At which order in the interaction does each density-matrix bound fail? Arsine (AsH₃), (8e, 7o)

The model geometry is C3v, with these bond lengths in Å: each As–H 1.52. Angle: H1–As–H2 92°. H is the Coulomb Hamiltonian of 8 electrons in the 7 active orbitals of a ¹A′ CASSCF/cc-pVDZ solution, with 14 inner orbitals (10 a′, 4 a″) kept full. The orbitals listed are the canonical Hartree–Fock orbitals of this H. This finite model is defined by its integrals in double precision, and its lower bounds say nothing about the continuum.

Orbitals (Cs labels; main atomic weights):
1 (a′): σ(As–H); As 4s 62%, H 1s 35%
2 (a′): σ(As–H1); As 4p 45%, H1 1s 36%
3 (a″): σ(As–H2, As–H3); H2/H3 1s 54%, As 4p 45%
4 (a′): on As; As 4p 72%, As 4s 16%
5 (a′): σ*(As–H1); As 4p 54%, H1 1s 30%
6 (a″): σ*(As–H2, As–H3); As 4p 54%, H2/H3 1s 45%
7 (a′): σ*(As–H); H 1s 49%, As 4p 25%

The determinant Φ with occupations |2222000⟩ lies at −2235.8977 hartree. E is H's lowest singlet eigenvalue, in millihartree (mEh) from there, and −E will be called the correlation energy. Now let F be Φ's Fock operator and H(λ) = F + λ(H − F), with integrals again in double precision. E(λ) is its lowest singlet eigenvalue minus ⟨Φ|H(λ)|Φ⟩. How do the lower bounds on E(λ)/λ² depend on λ?

Energy bounds are rounded outwards (lower ones down, upper ones up). The gaps and percentages that follow come from the printed numbers, and are rounded up where marked ≤.

⟨H⟩ is linear in the one- and two-electron density matrices (the moments), so its minimum under conditions that every state obeys is a lower bound, here certified in interval arithmetic. The minimizing moments are called the optimum. With annihilators a, occupations n = a†a and their total N, ⟨B†B⟩ ≥ 0 for any linear combination B of monomials aa (D), a†a† (Q) or a†a (G). For aaa (T1) or a†aa (T2), the three-electron terms cancel in ⟨B†B + BB†⟩ ≥ 0. The moments are spin-invariant, and obey the sum rules ⟨X(N − 8)⟩ = ⟨XS_z⟩ = 0 for X = 1 or a†a.

The orbital energies are −831, −491, −491, −379, 328, 328, 538 mEh. As λ → 0, E/λ² tends to the MP2 energy. In it, moving electrons i,j → a,b gives −c(x² + y² − xy)/Δ, with the repulsion integrals x = (i,a|j,b) and y = (i,b|j,a), the rise Δ in orbital energies, and c = 1, 2 or 4 orderings of the indices. The largest terms are:
2,2 → 5,5: (2,5|2,5) = 83, so −83²/1638 = −4.2
3,3 → 6,6: (3,6|3,6) = 83, so −83²/1638 = −4.2
2,3 → 6,7: (2,6|3,7) = −29 and (2,7|3,6) = −29, so −4×(29² + 29² − 29×29)/1848 = −1.8
1,2 → 5,7: (1,5|2,7) = 29 and (1,7|2,5) = 33, so −4×(29² + 33² − 29×33)/2188 = −1.8
1,3 → 6,7: (1,6|3,7) = 29 and (1,7|3,6) = 33, so −4×(29² + 33² − 29×33)/2188 = −1.8
2,3 → 5,6: (2,5|3,6) = 27 and (2,6|3,5) = 26, so −4×(27² + 26² − 27×26)/1638 = −1.7
2,4 → 5,7: (2,5|4,7) = −25 and (2,7|4,5) = −28, so −4×(25² + 28² − 25×28)/1736 = −1.6
From unrounded integrals, all terms add up to −34.19 (uncertified).

Bounds on E/λ², from above by the numerically exact full-CI state Ψ, with each gap as a share of that correlation energy. Pauli caps each spin orbital at one electron, and – was not solved.
λ | weight of Φ | upper | D+Pauli | DQ | DG | DQG | DQG+T1 | DQG+T1+T2
1/32 | 0.99998 | −34.559 | −34457 (99605%) | −73.0 (111%) | −41.59 (20%) | −37.73 (9.2%) | −35.554 (2.9%) | –
1/16 | 0.99992 | −34.939 | −17535 (50087%) | −73.3 (110%) | −42.10 (20%) | −38.16 (9.2%) | −35.938 (2.9%) | –
1/8 | 0.9997 | −35.7282 | −9078 (25309%) | −74.0 (107%) | −43.16 (21%) | −39.04 (9.3%) | −36.734 (2.8%) | −35.7284 (≤ 0.00056%)
1/4 | 0.9986 | −37.4219 | −4858 (12882%) | −75.6 (102%) | −45.46 (21%) | −40.94 (9.4%) | −38.450 (2.7%) | −37.4225 (0.0016%)
1/2 | 0.9929 | −41.3659 | −2778 (6616%) | −79.7 (93%) | −50.93 (23%) | −45.37 (9.7%) | −42.502 (2.7%) | −41.3697 (0.0092%)
1 | 0.955 | −52.5472 | −1822 (3367%) | −92.5 (76%) | −67.61 (29%) | −58.25 (11%) | −54.386 (3.5%) | −52.5869 (0.076%)
2 | 0.374 | −110.930 | −1250 (1027%) | −454 (309%) | −156.6 (41%) | −128.59 (16%) | −118.76 (7.1%) | −112.574 (1.5%)
−1/2 | 0.9965 | −29.1979 | −4557 (15507%) | −74.6 (155%) | −34.86 (19%) | −31.81 (8.9%) | −30.140 (3.2%) | −29.1997 (0.0062%)
−1 | 0.989 | −25.5299 | −2627 (10190%) | −81.2 (218%) | −30.34 (19%) | −27.82 (9.0%) | −26.424 (3.5%) | −25.5362 (0.025%)
seconds at λ = 1 | – | – | 0.07 | 0.1 | 0.1 | 0.2 | 0.4 | 2.6

If a gap in E goes as λᵖ, then doubling λ multiplies the gap in E/λ² by 2ᵖ⁻².
conditions | λ | p
D+Pauli | 1/32 to 1/16 | 2 + log₂(17500.061/34422.441) = 1.0
DQ | 1/32 to 1/16 | 2 + log₂(38.361/38.441) = 2.0
DG | 1/32 to 1/16 | 2 + log₂(7.161/7.031) = 2.0
DQG | 1/32 to 1/16 | 2 + log₂(3.221/3.171) = 2.0
DQG+T1 | 1/32 to 1/16 | 2 + log₂(0.999/0.995) = 2.0
DQG+T1+T2 | 1/2 to 1 | 2 + log₂(0.0397/0.0038) = 5.4
To judge by these couplings: D+Pauli fails already at first order; DQ, DG, DQG and DQG+T1 get the second-order (MP2) term wrong; DQG+T1+T2 has an error that falls much faster than λ².

An eigenvalue is the least value of a condition's mean square over B with coefficients of norm 1. These are uncertified, like the moments below (– if above −10⁻⁵).
λ | 1/8 | 1/4 | 1/2 | 1 | 2 | −1/2 | −1
G at the DQ optimum | −0.0020 | −0.0069 | −0.023 | −0.088 | −2.0 | −0.016 | −0.064
T1 at the DQG optimum | −0.00005 | −0.00020 | −0.00092 | −0.0051 | −0.084 | −0.00045 | −0.0014
T2 at the DQG optimum | −0.00006 | −0.00027 | −0.0012 | −0.0066 | −0.14 | −0.00064 | −0.0020

At λ = 1/4, the DQ optimum violates G, for example on orbitals 5 [σ*(As–H1)] and 7 [σ*(As–H)]. Take B₁ = a†₇↑a₅↓ and B₂ = a†₅↑a₇↓.
rounded mean of | Ψ | DQ
B₁†B₁ = n₅↓(1−n₇↑) = n₅↓ − n₅↓n₇↑ | 0.0004 | 0.0003
B₂†B₂ = (1−n₅↑)n₇↓ = n₇↓ − n₅↑n₇↓ | 0.0003 | 0.0001
B₁†B₂ = a†₅↓a₇↑a†₅↑a₇↓ = −a†₅↑a†₅↓a₇↓a₇↑ | −0.0002 | −0.0007
In the last column the cross term's size exceeds the Cauchy–Schwarz limit √(0.0003×0.0001) = 0.0002. For B = B₁ + B₂, ⟨B†B⟩ = 0.0003 + 0.0001 − 2×0.0007 = −0.0010, against 0.0003 in Ψ.

At λ = 1/4, the DQG optimum violates T1, for example on orbitals 2 [σ(As–H1)], 3 [σ(As–H2, As–H3)], 5 [σ*(As–H1)], 6 [σ*(As–H2, As–H3)] and 7 [σ*(As–H)]. Take B₁ = a₇↑a₆↑a₂↑, B₂ = a₇↑a₅↑a₃↑ and B₃ = a₆↑a₅↑a₂↑ (braces are anticommutators).
rounded mean of | Ψ | DQG
{B₁†, B₁} = n₂↑n₆↑n₇↑ + (1−n₂↑)(1−n₆↑)(1−n₇↑) = 1 − n₂↑ − n₆↑ − n₇↑ + n₂↑n₆↑ + n₂↑n₇↑ + n₆↑n₇↑ | 0.000282 | 0.000258
{B₂†, B₂} = n₃↑n₅↑n₇↑ + (1−n₃↑)(1−n₅↑)(1−n₇↑) | 0.000282 | 0.000258
{B₃†, B₃} = n₂↑n₅↑n₆↑ + (1−n₂↑)(1−n₅↑)(1−n₆↑) | 0.000122 | 0.000164
{B₁†, B₂} = [n₇↑ + (1−n₇↑)]a†₂↑a†₆↑a₅↑a₃↑ = a†₂↑a†₆↑a₅↑a₃↑ | −0.000125 | −0.000156
{B₁†, B₃} = −[n₂↑n₆↑ − (1−n₂↑)(1−n₆↑)]a†₇↑a₅↑ = (1 − n₂↑ − n₆↑)a†₇↑a₅↑ | 0.000093 | 0.000112
{B₂†, B₃} = [n₅↑ + (1−n₅↑)]a†₃↑a†₇↑a₆↑a₂↑ = a†₃↑a†₇↑a₆↑a₂↑ | 0.000093 | 0.000112
For B = B₁ + B₂ − B₃, the last column gives ⟨B†B + BB†⟩ = 0.000258 + 0.000258 + 0.000164 − 2×0.000156 − 2×0.000112 − 2×0.000112 = −0.000080, against 0.000064 in Ψ.

At λ = 1/4, the DQG optimum violates T2, for example on orbitals 4 [on As], 5 [σ*(As–H1)] and 7 [σ*(As–H)]. Take B₁ = a†₇↓a₇↑a₅↑ and B₂ = a†₄↓a₅↑a₄↑.
rounded mean of | Ψ | DQG
{B₁†, B₁} = n₅↑n₇↑(1−n₇↓) + (1−n₅↑)(1−n₇↑)n₇↓ = n₇↓ + n₅↑n₇↑ − n₅↑n₇↓ − n₇↑n₇↓ | 0.00011 | 0.00003
{B₂†, B₂} = n₄↑(1−n₄↓)n₅↑ + (1−n₄↑)n₄↓(1−n₅↑) | 0.00015 | 0.00000
{B₁†, B₂} = −[n₅↑ + (1−n₅↑)]a†₄↓a†₇↑a₇↓a₄↑ = −a†₄↓a†₇↑a₇↓a₄↑ | −0.00001 | −0.00005
In the last column B₂ has a mean square of about zero, which by Cauchy–Schwarz leaves no room for such a cross term. For B = B₁ + B₂, ⟨B†B + BB†⟩ = 0.00003 + 0.00000 − 2×0.00005 = −0.00007, against 0.00024 in Ψ.

At λ = 2, the DQ optimum violates G, for example on orbitals 3 [σ(As–H2, As–H3)] and 6 [σ*(As–H2, As–H3)]. Take B₁ = a†₆↑a₃↓ and B₂ = a†₃↑a₆↓.
rounded mean of | Ψ | DQ
B₁†B₁ = n₃↓(1−n₆↑) = n₃↓ − n₃↓n₆↑ | 0.682 | −0.080
B₂†B₂ = (1−n₃↑)n₆↓ = n₆↓ − n₃↑n₆↓ | 0.203 | −0.081
B₁†B₂ = a†₃↓a₆↑a†₃↑a₆↓ = −a†₃↑a†₃↓a₆↓a₆↑ | 0.284 | 0.913
The last column's −0.081 for B₂ is already impossible, and the cross term makes it worse. For B = B₁ − B₂, ⟨B†B⟩ = −0.080 − 0.081 − 2×0.913 = −1.987, against 0.317 in Ψ.

At λ = −1, the DG optimum violates Q, for example on orbitals 1 [σ(As–H)], 2 [σ(As–H1)], 5 [σ*(As–H1)] and 7 [σ*(As–H)]. Take B₁ = a†₂↑a†₅↓ and B₂ = a†₁↑a†₇↓.
rounded mean of | Ψ | DG
B₁†B₁ = (1−n₂↑)(1−n₅↓) = 1 − n₂↑ − n₅↓ + n₂↑n₅↓ | 0.00150 | 0.00072
B₂†B₂ = (1−n₁↑)(1−n₇↓) = 1 − n₁↑ − n₇↓ + n₁↑n₇↓ | 0.00083 | −0.00007
B₁†B₂ = a₅↓a₂↑a†₁↑a†₇↓ = a†₁↑a†₇↓a₅↓a₂↑ | −0.00040 | −0.00060
The last column's −0.00007 for B₂ is already impossible, and the cross term makes it worse. For B = B₁ + B₂, ⟨B†B⟩ = 0.00072 − 0.00007 − 2×0.00060 = −0.00055, against 0.00153 in Ψ.

The DQ gap is 2.7 times the DG gap with repulsion (λ = 1), and 12 times it with attraction (λ = −1).